Anticommuting sets for the Majorana–Hubbard model on a triangular prism

The γᵢ are Hermitian, with γᵢγⱼ + γⱼγᵢ = 2δᵢⱼ, and act on 8 states, of both fermion parities. A string is a Hermitian product such as iγ₁γ₂, and squares to 1. Enclose the lowest eigenvalue E₀ of
  H = −iγ₁γ₂ − iγ₁γ₃ + 3iγ₁γ₄ − iγ₂γ₃ + 3iγ₂γ₅ + 3iγ₃γ₆ − iγ₄γ₅ − iγ₄γ₆ − iγ₅γ₆ − γ₁γ₂γ₄γ₅ − γ₁γ₃γ₄γ₆ − γ₂γ₃γ₅γ₆

Bounds are rounded outwards (lower ones down, upper ones up). Percentages come from the rounded numbers as printed.

Giving each term its own lowest eigenvalue, E₀ ≥ −18. These terms anticommute:
  iγ₁γ₂ with iγ₁γ₃, iγ₁γ₄, iγ₂γ₃, iγ₂γ₅, γ₁γ₃γ₄γ₆, γ₂γ₃γ₅γ₆
  iγ₁γ₃ with iγ₁γ₄, iγ₂γ₃, iγ₃γ₆, γ₁γ₂γ₄γ₅, γ₂γ₃γ₅γ₆
  iγ₁γ₄ with iγ₄γ₅, iγ₄γ₆
  iγ₂γ₃ with iγ₂γ₅, iγ₃γ₆, γ₁γ₂γ₄γ₅, γ₁γ₃γ₄γ₆
  iγ₂γ₅ with iγ₄γ₅, iγ₅γ₆
  iγ₃γ₆ with iγ₄γ₆, iγ₅γ₆
  iγ₄γ₅ with iγ₄γ₆, iγ₅γ₆, γ₁γ₃γ₄γ₆, γ₂γ₃γ₅γ₆
  iγ₄γ₆ with iγ₅γ₆, γ₁γ₂γ₄γ₅, γ₂γ₃γ₅γ₆
  iγ₅γ₆ with γ₁γ₂γ₄γ₅, γ₁γ₃γ₄γ₆
A sum Σ aP of mutually anticommuting strings squares to Σ a², so it is at least −√(Σ a²). Splitting the terms into such groups,
  −iγ₁γ₂ − iγ₁γ₃ + 3iγ₁γ₄ ≥ −√(1 + 1 + 9) = −√11
  −iγ₂γ₃ + 3iγ₂γ₅ ≥ −√(1 + 9) = −√10
  −iγ₄γ₅ − γ₁γ₃γ₄γ₆ ≥ −√(1 + 1) = −√2
  3iγ₃γ₆ − iγ₄γ₆ − iγ₅γ₆ ≥ −√(9 + 1 + 1) = −√11
  −γ₁γ₂γ₄γ₅ − γ₂γ₃γ₅γ₆ ≥ −2 (term by term)
and E₀ ≥ −2 − √2 − √10 − 2√11 ≥ −13.2098.

Putting a = ⟨P⟩ gives Σ⟨P⟩² ≤ 1 on any such set. These inequalities can be added with weights, even where the sets overlap. The weighted sets
  2 × {iγ₁γ₂, iγ₁γ₃, iγ₁γ₄}
  2 × {iγ₁γ₂, iγ₂γ₃, iγ₂γ₅}
  1 × {iγ₁γ₃, iγ₂γ₃, γ₁γ₂γ₄γ₅}
  1 × {iγ₁γ₃, iγ₂γ₃, iγ₃γ₆}
  1 × {iγ₁γ₄, iγ₄γ₅, iγ₄γ₆}
  1 × {iγ₂γ₅, iγ₄γ₅, iγ₅γ₆}
  1 × {iγ₄γ₅, iγ₅γ₆, γ₁γ₃γ₄γ₆}
  2 × {iγ₃γ₆, iγ₄γ₆, iγ₅γ₆}
  1 × {iγ₄γ₅, iγ₄γ₆, γ₂γ₃γ₅γ₆}
add up to 4⟨iγ₁γ₂⟩² + 4⟨iγ₁γ₃⟩² + 3⟨iγ₁γ₄⟩² + 4⟨iγ₂γ₃⟩² + 3⟨iγ₂γ₅⟩² + 3⟨iγ₃γ₆⟩² + 4⟨iγ₄γ₅⟩² + 4⟨iγ₄γ₆⟩² + 4⟨iγ₅γ₆⟩² + ⟨γ₁γ₂γ₄γ₅⟩² + ⟨γ₁γ₃γ₄γ₆⟩² + ⟨γ₂γ₃γ₅γ₆⟩² ≤ 12. By Cauchy–Schwarz, with each squared coupling divided by its coefficient in that sum,
  ⟨H⟩² ≤ 12·(1/4 + 1/4 + 9/3 + 1/4 + 9/3 + 9/3 + 1/4 + 1/4 + 1/4 + 1 + 1 + 1) = 162,
so E₀ ≥ −9√2 ≥ −12.7280.

For an upper bound, take the state with iγ₁γ₄ = iγ₂γ₅ = iγ₃γ₆ = −1. Only products of the fixed strings have nonzero means, so ⟨iγ₁γ₂⟩ = ⟨iγ₁γ₃⟩ = ⟨iγ₂γ₃⟩ = ⟨iγ₄γ₅⟩ = ⟨iγ₄γ₆⟩ = ⟨iγ₅γ₆⟩ = 0, ⟨γ₁γ₂γ₄γ₅⟩ = ⟨γ₁γ₃γ₄γ₆⟩ = ⟨γ₂γ₃γ₅γ₆⟩ = 1. This gives ⟨H⟩ = 3·(−1) + 3·(−1) + 3·(−1) − 1 − 1 − 1 = −12.

Hence −12.7280 ≤ E₀ ≤ −12, a gap of 6.1% of the trial energy's depth below the spectrum's mean (at 0). Numerically (uncertified) E₀ ≈ −12.0000, so the lower bound has all of the slack. In the numerical ground state the sets have Σ⟨P⟩² ≈ 1.00, 1.00, 1.00, 1.00, 1.00, 1.00, 1.00, 1.00, 1.00. Equality in the bound would need, among other things, ⟨iγ₁γ₂⟩ ≈ 0.24, ⟨iγ₁γ₃⟩ ≈ 0.24 and ⟨iγ₂γ₃⟩ ≈ 0.24, where that state has 0.00, 0.00 and 0.00.